The dipole moment μ_z of ketene from density matrices under an energy cap

Ketene, H₂CCO, is planar (yz), with C–C′–O in that order along the twofold axis z. It has C–H = 1.09 Å, C–C′ = 1.32 Å, C′–O = 1.16 Å and ∠HCC′ = 120°. Ĥ is the Coulomb Hamiltonian of 8 electrons (14 more are frozen) in 8 orbitals: 1b₂² 1b₁² 2b₂² 2b₁² of Hartree–Fock (RHF) in cc-pVDZ, and the lowest 4 of the 6 virtual combinations closest to the STO-3G space. Its rounded integrals define a finite-basis problem, not the continuum one. Energies are in mEh, with totals counted from E(RHF) = −151.740 Eh. The Fock levels are 1b₂ −649 (29% on C), 1b₁ −641 (64% on O), 2b₂ −556 (43% on O), 2b₁ −360 (64% on C), 3b₂ 207 (61% on C′), 3b₁ 313 (54% on C′), 8a₁ 547 and 9a₁ 635 (42% on C). Percentages are uncertified weights of orbitals on sets of like atoms and, below, of vectors in excitations i → a of the RHF determinant (only the largest are listed).

ψ is the lowest of 480 ¹A₁ states (in C₂v), and A is the dipole moment μ_z, Σqz over all charges q, about the centre of nuclear charge (in D). Operators are projected on these states. Enclose ⟨A⟩ in ψ by semidefinite programs over the 337 elements of the one- and two-electron density matrices, given the electron number N, the spin S and an upper bound U on the energy. Bounds are rounded outwards. Widths are taken from the printed bounds; other table entries, intermediate steps and diagnostics use unrounded values.

The one-electron matrix of A has the rounded eigenvalues −5.97, −5.87, −0.39, −0.05, 0.29, 5.79, 7.29, 8.17, and the frozen electrons add −3.11. Filling the unrounded ones from either end with 4 pairs gives A₋ = −27.7 ≤ A ≤ A₊ = 40. Shell by shell, RHF gives −3.114 (frozen electrons) + 2×1.496 (1b₂) − 2×3.971 (1b₁) + 2×0.734 (2b₂) + 2×2.499 (2b₁) ≈ −1.60. Every state has ⟨O†O⟩ ≥ 0 for O ~ aa (D), a†a† (Q) and a†a (G), and ⟨O†O + OO†⟩ ≥ 0 for aaa (T1) and a†aa (T2). For O ~ a†a that keep its spin and spatial symmetry, the eigenstate ψ also obeys 7 Brillouin equations ⟨[Ĥ, O]⟩ = 0 (B) and, being the lowest, stability, ⟨[O†, [Ĥ, O]]⟩ ≥ 0 (St). So ⟨A⟩ lies between the extremes of A over all density matrices that pass these tests and have ⟨Ĥ⟩ ≤ U; no gap is needed. With U = −63.74, from full CI, verified dual solutions give these intervals, whose widths are in units of 0.301, the distance from RHF's −1.599 to the uncertified true −1.298:
conditions | largest block | seconds | energy ≥ | ⟨A⟩ | width
D and occupations ≤ 2 | 15 | 0.25 | −4348 | [A₋, 22.2] | 170
DQ | 15 | 0.32 | −277 | [−6.8, 8.3] | 50
DQG | 22 | 0.80 | −71.3 | [−2.7, 0.2] | 9.6
DQG + B | 22 | 0.82 | −71.3 | [−1.74, −0.73] | 3.4
DQG + T1 + T2 | 144 | 23 | −63.94 | [−1.52, −1.07] | 1.5
DQG + T1 + T2 + B | 144 | 27 | −63.94 | [−1.38, −1.21] | 0.56

B removes 65% of the DQG width. It cannot raise the energy bound, since the relaxed set is closed under orbital rotations. T1 and T2 take the distance from that bound to U from 7.56 to 0.2, for which a square-root law predicts a width of 2.9×√(0.2/7.56) ≈ 0.47; it is 0.45. Keeping occupations between 0 and 2, DQG + B gives [−2.0, −0.5] without D, [−2.2, −0.5] without Q and [−4.7, 8.0] without G.

On states of this N and S, with the squares O†O sorted by O's spin, the DQG certificates read, with rounded multipliers, A + 2.7 ⪰ 0.0914(U − Ĥ) + squares, whose mean in ψ includes 67% from singlet G, 11% from triplet G and 9.4% from singlet D; and 0.2 − A ⪰ 0.0903(U − Ĥ) + squares, whose mean in ψ includes 70% from singlet G, 12% from triplet G and 7.4% from singlet D. DQG's extreme one-electron density matrices (uncertified) differ most in:
element | of A | at the minimum | in ψ | at the maximum
2b₁–3b₁ | 3.58 | −0.103 | −0.014 | 0.102
2b₂–3b₂ | 3.15 | −0.066 | 0.025 | 0.092
3b₂ | −0.87 | 0.048 | 0.049 | 0.067
1b₁–3b₁ | 0.8 | 0.029 | 0.032 | 0.046
The minimum has |⟨[Ĥ, O]⟩| = 150 for the rotation of 2b₁ into 3b₁, and a violated doublet T2 condition, led by a†(2b₁) a(2b₁) a(3b₁). The maximum has |⟨[Ĥ, O]⟩| = 150 for the rotation of 2b₁ into 3b₁, and a violated doublet T2 condition, led by a†(2b₁) a(2b₁) a(3b₁).

Looser caps give these intervals, beside the extremes over genuine states under the same cap:
cap U | all ¹A₁ states (uncertified) | DQG | DQG + B | DQG + B + St
none | – | [A₋, 40.0] | [−27.1, 39.7] | [−14.1, 23.6]
0 (RHF) | [−5.3, 2.6] | [−5.6, 2.9] | [−3.0, 0.5] | [−3.0, 0.5]
−59.3 (CISD) | [−2.4, −0.2] | [−3.0, 0.5] | [−1.9, −0.6] | [−1.9, −0.6]
−63.74 (full CI) | [−1.345, −1.251] | [−2.7, 0.2] | [−1.74, −0.73] | [−1.74, −0.73]

Under the RHF and CISD caps, DQG + B gives a narrower interval than perfect knowledge of which density matrices belong to states would. With no cap, B and St leave 56% of DQG's interval, and B alone 99%. The RHF value, −1.599, is first excluded by DQG + T1 + T2, and DQG + T1 + T2 + B proves that correlation in this space raises ⟨A⟩ by 0.21 to 0.39 D. ⟨A⟩ is negative, as DQG + B is the first to prove.